Ising model on the Cairo pentagonal lattice, with J₁, J₂, J₃, J₄, J₅ and J₆

The infinite Cairo pentagonal lattice has sites (0,0), (4,4) of type A and (1,−3), (−3,−1), (3,1), (−1,3) of type B, repeated with periods (8,0) and (0,8), with metric R² = x² + y². Each site has a spin σ = ±1, and H = Σ J σᵢσⱼ, counting each pair once, with couplings labelled by symmetry class.

class | R² | example | pairs per site
1 | 8 | (5,−1) to (3,1), B–B | 1/3
2 | 10 | (0,0) to (3,1), A–B | 4/3
3 | 20 | (3,1) to (−1,3), B–B | 4/3
4 | 26 | (0,0) to (1,5), A–B | 4/3
5 | 32 | (0,0) to (4,4), A–A | 2/3
6 | 40 | (−3,−1) to (3,1), B–B | 2/3

Bound the ground-state energy per site, E₀, for (J₁, J₂, J₃, J₄, J₅, J₆) = (3, 1, 1, 2, −2, 2), (−3, 3, −1, −2, 1, 3) and (6, −2, 3, −6, 2, −4).

With spatial averages C = ⟨σᵢσⱼ⟩, the energy per site is E = (1/3)J₁C₁ + (4/3)J₂C₂ + (4/3)J₃C₃ + (4/3)J₄C₄ + (2/3)J₅C₅ + (2/3)J₆C₆. An inequality that holds in every state of a small cluster can be averaged over all the cluster's symmetry images. That makes it a linear constraint on these moments in any configuration, periodic or not. Below, a, b, c, … are the values on a cluster's sites, in order, and brackets give the classes of their pairs. Each step adds a constraint that the last optimum violates, and minimizes E again. The steps were picked from a wider search, with the final certificate known.

For (3, 1, 1, 2, −2, 2), E = C₁ + (4/3)C₂ + (4/3)C₃ + (8/3)C₄ − (4/3)C₅ + (4/3)C₆. Term by term, E ≥ −9 at the moments (C₁, C₂, C₃, C₄, C₅, C₆) = (−1, −1, −1, −1, 1, −1).
On the triangle a (0,0), b (3,1), c (1,5) [ab in class 2; bc in 3; ac in 4], ⟨(a+b+c)²⟩ = 3 + 2C₂ + 2C₃ + 2C₄ ≥ 1, as the sum is odd, so L₁ = 1 + C₂ + C₃ + C₄ ≥ 0. It was −2 at the last optimum; now linear programming gives E ≥ −19/3 at (−1, −1, 1, −1, 1, −1).
On the straight row a (−3,−1), b (0,0), c (3,1) [ab, bc in 2; ac in 6], (a+b+c)² ≥ 1 gives L₂ = 1 + 2C₂ + C₆ ≥ 0. It was −2, but (−1, 0, 0, −1, 1, −1) still reaches −19/3.
On (4,−4), (0,0), (3,1) [bc in 2; ac in 4; ab in 5], (a−b+c)² ≥ 1 gives L₃ = 1 − C₂ + C₄ − C₅ ≥ 0. It was −1; now E ≥ −5 at (−1, 0, −1, 0, 1, −1).
On (1,−3), (3,1), (−1,3) [ab, bc in 3; ac in 6], (a+b+c)² ≥ 1 gives L₄ = 1 + 2C₃ + C₆ ≥ 0. It was −2, but (−1, 0, 0, −1, 0, −1) still reaches −5.
On (5,−1), (0,0), (3,1) [ac in 1; bc in 2; ab in 4], (a+b+c)² ≥ 1 gives L₅ = 1 + C₁ + C₂ + C₄ ≥ 0. It was −1; now E ≥ −4 at (0, 0, 0, −1, 0, −1).
On (5,−1), (0,0), (4,4) [ab, ac in 4; bc in 5], (a+b+c)² ≥ 1 gives L₆ = 1 + 2C₄ + C₅ ≥ 0. It was −1; now E ≥ −83/21 at (−1/7, −1/7, −1/7, −5/7, 3/7, −5/7).
On the centred square a (1,−3), b (−3,−1), c (0,0), d (3,1), e (−1,3) [ac, bc, cd, ce in 2; ab, ad, be, de in 3; ae, bd in 6], ⟨(a+b+c+d+e)²⟩ = 5 + 8C₂ + 8C₃ + 4C₆ ≥ 1, so L₇ = 1 + 2C₂ + 2C₃ + C₆ ≥ 0. It was −2/7; now E ≥ −35/9 at (−1/3, 0, 0, −2/3, 1/3, −1).
On a (0,0), b (5,−1), c (7,3), d (1,5) [bc in 3; ab, da in 4; cd in 6], one of a ≠ b, b = c, c ≠ d, d ≠ a must fail. Their failure rates obey 2(1 + C₄)/2 + (1 − C₃)/2 + (1 + C₆)/2 ≥ 1, or L₈ = 2 − C₃ + 2C₄ + C₆ ≥ 0. It was −1/3; now E ≥ −23/6 at (−1/2, 0, 0, −1/2, 1/2, −1).
The certificate is E + 23/6 = (1/12)L₂ + (4/3)L₃ + L₅ + (3/4)L₇ + (1/6)L₈ + (1/3)(1 + C₆), in which no term is negative. From above, a search of periodic cells suggests σ = −1 only at (5,−9), (7,−5), (0,0), (3,1), (11,1), (−9,3), (−1,3), (7,3), (−4,4), (4,4), (−3,7), (0,8), with periods (8,8), (16,−16) (24-site cell). Per cell 6 of 8, 16 of 32, 16 of 32, 24 of 32, 4 of 16 and 16 of 16 pairs are antiparallel, which matches the optimum, so E₀ = −23/6.
Relative to the ordering energy (a uniformly random configuration’s energy minus this one’s), 23/6, the gap went 135%, 65%, 65%, 30%, 30%, 4.3%, 3.1%, 1.4%, 0, and dropping one constraint reopens it to 1.4% (L₂), 25% (L₃), 22% (L₅), 3.1% (L₇) or 1.4% (L₈). For general couplings the multipliers are (8J₂ − J₁ − 8J₃ − 4J₄ − 6J₅)/12 on L₂, −2J₅/3 on L₃, J₁/3 on L₅, (8J₃ + 4J₄ + 2J₅ − J₁)/12 on L₇, (4J₄ + 2J₅ − J₁)/6 on L₈ and (J₁ − 2J₂ − 2J₄ + 2J₆)/3 on (1 + C₆). Varying J₂ alone, the proof holds for 7/8 ≤ J₂ ≤ 3/2.

For (−3, 3, −1, −2, 1, 3), E = −C₁ + 4C₂ − (4/3)C₃ − (8/3)C₄ + (2/3)C₅ + 2C₆. With L₁ to L₈, E ≥ −23/3 at (1, −1, 1, 1, −1, 1).
On the sites of L₆, (b+c−a)² ≥ 1 gives L₉ = 1 − 2C₄ + C₅ ≥ 0. It was −2; now E ≥ −19/3 at (1, −1, 1, 1, 1, 1).
On the sites of L₁, (a+b−c)² ≥ 1 gives L₁₀ = 1 + C₂ − C₃ − C₄ ≥ 0. It was −2; now E ≥ −5 at (1, 0, 1, 0, −1, −1).
On the sites of L₄, (a−b+c)² ≥ 1 gives L₁₁ = 1 − 2C₃ + C₆ ≥ 0. It was −2, but (1, 0, 0, 1, 1, −1) still reaches −5.
On the sites of L₅, (b+c−a)² ≥ 1 gives L₁₂ = 1 − C₁ + C₂ − C₄ ≥ 0. It was −1; now E ≥ −4 at (0, 0, 0, 1, 1, −1).
On the sites of L₃, (b+c−a)² ≥ 1 gives L₁₃ = 1 + C₂ − C₄ − C₅ ≥ 0. It was −1; now E ≥ −59/15 at (1/5, −1/5, 1/5, 3/5, 1/5, −3/5).
On a (1,−3), b (−3,−1), c (5,−1), d (0,0), e (3,1), f (−1,3), g (4,4), k (1,5), add these lines, whose means follow the arrows:
  −ce → −C₁
  ad + de + eg → 3C₂
  −(ab + ac + bf + ef + ek) → −5C₃
  −(cg + dk + fg) − 2cd → −5C₄
  dg → C₅
  af + be → 2C₆
  ck − bk → 0, in a further class 7, with R² = 52
Over 2⁸ states the least sum is −5, so L₁₄ = 5 − C₁ + 3C₂ − 5C₃ − 5C₄ + C₅ + 2C₆ ≥ 0. It was −4/5; now E ≥ −23/6 at (1/2, 0, 0, 1/2, 0, −1).
On a (1,−3), b (−3,−1), c (5,−1), d (0,0), e (3,1), f (−1,3), g (−4,4), k (4,4), l (1,5), m (0,8), add:
  −(ce + fl) → −2C₁
  de + ek + kl → 3C₂
  −(ac + ef) → −2C₃
  −(cd + ck + dl + fm + gl) − 2(bg + fk) → −9C₄
  dg + gm + km → 3C₅
  2be + af → 3C₆
  em − eg → 0, in a further class 8, with R² = 58
Over 2¹⁰ states the least sum is −8, so L₁₅ = 8 − 2C₁ + 3C₂ − 2C₃ − 9C₄ + 3C₅ + 3C₆ ≥ 0. It was −1/2; now E ≥ −103/27 at (5/9, −1/9, 1/9, 1/3, −1/3, −7/9).
The certificate is E + 103/27 = (4/3)L₂ + (11/27)L₉ + (7/27)L₁₁ + (7/9)L₁₂ + (4/27)L₁₄ + (1/27)L₁₅. Take σ = +1 only at (−3,−9), (−8,−8), (−5,−7), (11,−7), (−1,−5), (7,−5), (4,−4), (9,−3), (5,−1), (−8,0), (0,0), (8,0), (3,1), (−1,3), (4,4), (1,5), (9,5), (−3,7), (13,7), (−8,8), (11,9), (−9,11), (−4,12), (4,12), (12,12), (−7,13), with periods (24,0), (0,24) (54-site cell). Per cell 4 of 18, 40 of 72, 32 of 72, 24 of 72, 24 of 36 and 32 of 36 pairs are antiparallel, which matches the optimum, so E₀ = −103/27.
Relative to the ordering energy, 103/27, the gap went 101%, 66%, 31%, 31%, 4.9%, 3.1%, 0.49%, 0, and dropping one constraint reopens it to 18% (L₂), 1.9% (L₉), 1.9% (L₁₁), 14% (L₁₂), 3.1% (L₁₄) or 0.49% (L₁₅). As C₂ = −1/9 + (1/2)L₂ + (5/9)L₉ − (1/18)L₁₁ + (1/3)L₁₂ + (1/9)L₁₄ − (2/9)L₁₅, any configuration within ε of E₀ has −1/9 − 6ε ≤ C₂ ≤ −1/9 + (15/11)ε.

For (6, −2, 3, −6, 2, −4), E = 2C₁ − (8/3)C₂ + 4C₃ − 8C₄ + (4/3)C₅ − (8/3)C₆. With L₁ to L₁₅, E ≥ −18 at (−1, 1, −1, 1, 1, 1).
On the sites of L₁, (b+c−a)² ≥ 1 gives L₁₆ = 1 − C₂ + C₃ − C₄ ≥ 0. It was −2; now E ≥ −78/7 at (−1, −2/7, −5/7, 4/7, 1/7, 1).
On (3,1), (−1,3), (1,5) [bc in 1; ab, ac in 3], (a+b+c)² ≥ 1 gives L₁₇ = 1 + C₁ + 2C₃ ≥ 0. It was −10/7; now E ≥ −32/3 at (−1, 1/4, 0, 3/4, 1/2, 1).
On the sites of L₅, (a−b+c)² ≥ 1 gives L₁₈ = 1 + C₁ − C₂ − C₄ ≥ 0. It was −1; now E ≥ −86/9 at (−1/3, 0, −1/3, 2/3, 1/3, 1).
On a (0,0), b (1,5), c (7,3), d (5,−1) [cd in 3; ab, da in 4; bc in 6], one of a = b, b = c, c ≠ d, d = a must fail. Their failure rates obey 2(1 − C₄)/2 + (1 − C₆)/2 + (1 + C₃)/2 ≥ 1, or L₁₉ = 2 + C₃ − 2C₄ − C₆ ≥ 0. It was −2/3; now E ≥ −26/3 at (−1/3, 1/3, −1/3, 1/3, −1/3, 1).
On (−3,−1), (3,1), (1,5) [bc in 3; ab in 6; ac in 7], (b+c−a)² ≥ 1 gives 1 + C₃ − C₆ − C₇ ≥ 0. On a (5,−1), b (0,0), c (−1,3), d (4,4), e (1,5) [ce in 1; bc, de in 2; ab, ad, be, cd in 4; bd in 5; ac, ae in 7], ⟨(a−b+c−d+e)²⟩ = 5 + 2C₁ − 4C₂ − 8C₄ + 2C₅ + 4C₇ ≥ 1, so 2 + C₁ − 2C₂ − 4C₄ + C₅ + 2C₇ ≥ 0. Adding these two with weights 2 and 1 cancels C₇ and leaves L₂₀ = 4 + C₁ − 2C₂ + 2C₃ − 4C₄ + C₅ − 2C₆ ≥ 0. It was −4/3; now E ≥ −70/9 at (−1/3, 0, −1/3, 2/3, 1/3, 1/3).
On a (1,−3), b (−3,−1), c (0,0), d (−5,1), e (3,1), f (−1,3), g (1,5), add:
  4fg + bd → 5C₁
  2ac − 2ce − 4cf → −4C₂
  4df + 2(ef + eg) → 8C₃
  −4(cd + cg) → −8C₄
  −2af → −2C₆
  3dg − bg − 2ad → 0, in class 7
  2de − 2ag → 0, in a further class 9, with R² = 64
Over 2⁷ states the least sum is −9, so L₂₁ = 9 + 5C₁ − 4C₂ + 8C₃ − 8C₄ − 2C₆ ≥ 0. It was −4/3; now E ≥ −158/21 at (−1/7, 1/7, −1/7, 5/7, 3/7, 3/7).
On a (0,−8), b (−1,−5), c (7,−5), d (−4,−4), e (4,−4), f (1,−3), g (9,−3), k (5,−1), l (0,0), m (8,0), o (3,1), p (−1,3), r (7,3), s (4,4), t (12,4), u (1,5), v (9,5), w (8,8), add:
  8ko + 2(bf + rv) → 12C₁
  ce + gm + lp + su − 2(ef + ek + fl + km + lo + mr + os + rs) → −12C₂
  5(fk + fo + kr + or) → 20C₃
  −(be + bl + cm + eg + lu + mv + ps + sv) − 2(af + df + rt + rw) − 5(eo + kl + ks + mo) → −36C₄
  ad + tw − (ae + dl + el + ms + mt + sw) → −4C₅
  −2(cf + fp + gr + ru) → −8C₆
  bk + bo + kv + ov − (co + go + kp + ku) → 0, in class 7
  ac + dp + gt + uw − (er + fm + fs + lr) → 0, in class 8
  cr + fg + fu + pr − (bc + bp + gv + uv) → 0, in class 9
  2(es + lm) − (al + de + mw + st) → 0, in a further class 9′, with R² = 64
Over 2¹⁸ states the least sum is −36, so L₂₂ = 9 + 3C₁ − 3C₂ + 5C₃ − 9C₄ − C₅ − 2C₆ ≥ 0. It was −2/7; now E ≥ −202/27 at (−1/3, 0, −1/9, 2/3, 1/3, 5/9).
The certificate is E + 202/27 = (2/3)L₉ + (4/9)L₁₉ + (22/27)L₂₀ + (4/27)L₂₁ + (4/27)L₂₂. Take σ = −1 only where 3x − y ≡ 0, 2, 14 mod 16 (12-site cell). Per cell 4 of 4, 12 of 16, 8 of 16, 4 of 16, 4 of 8 and 0 of 8 pairs are antiparallel, and the moments are (−1, −1/2, 0, 1/2, 0, 1), so −202/27 ≤ E₀ ≤ −22/3. The gap, (4/27)·1 = 4/27, comes from L₂₂ = 1. The search did not close it.
Relative to the ordering energy, 22/3, the gap went 145%, 52%, 45%, 30%, 18%, 6.1%, 2.6%, 2.0%, and dropping one constraint widens it to 10% (L₉), 3.6% (L₁₉), 13% (L₂₀), 3.6% (L₂₁) or 2.6% (L₂₂). The simpler choice of σ = +1 everywhere has moments (1, 1, 1, 1, 1, 1), so the certificate's nonzero terms are L₂₁ = 8 and L₂₂ = 2, and it lies (4/27)·8 + (4/27)·2 = 40/27 above the lower bound.

The searches whose results were kept took 1 s.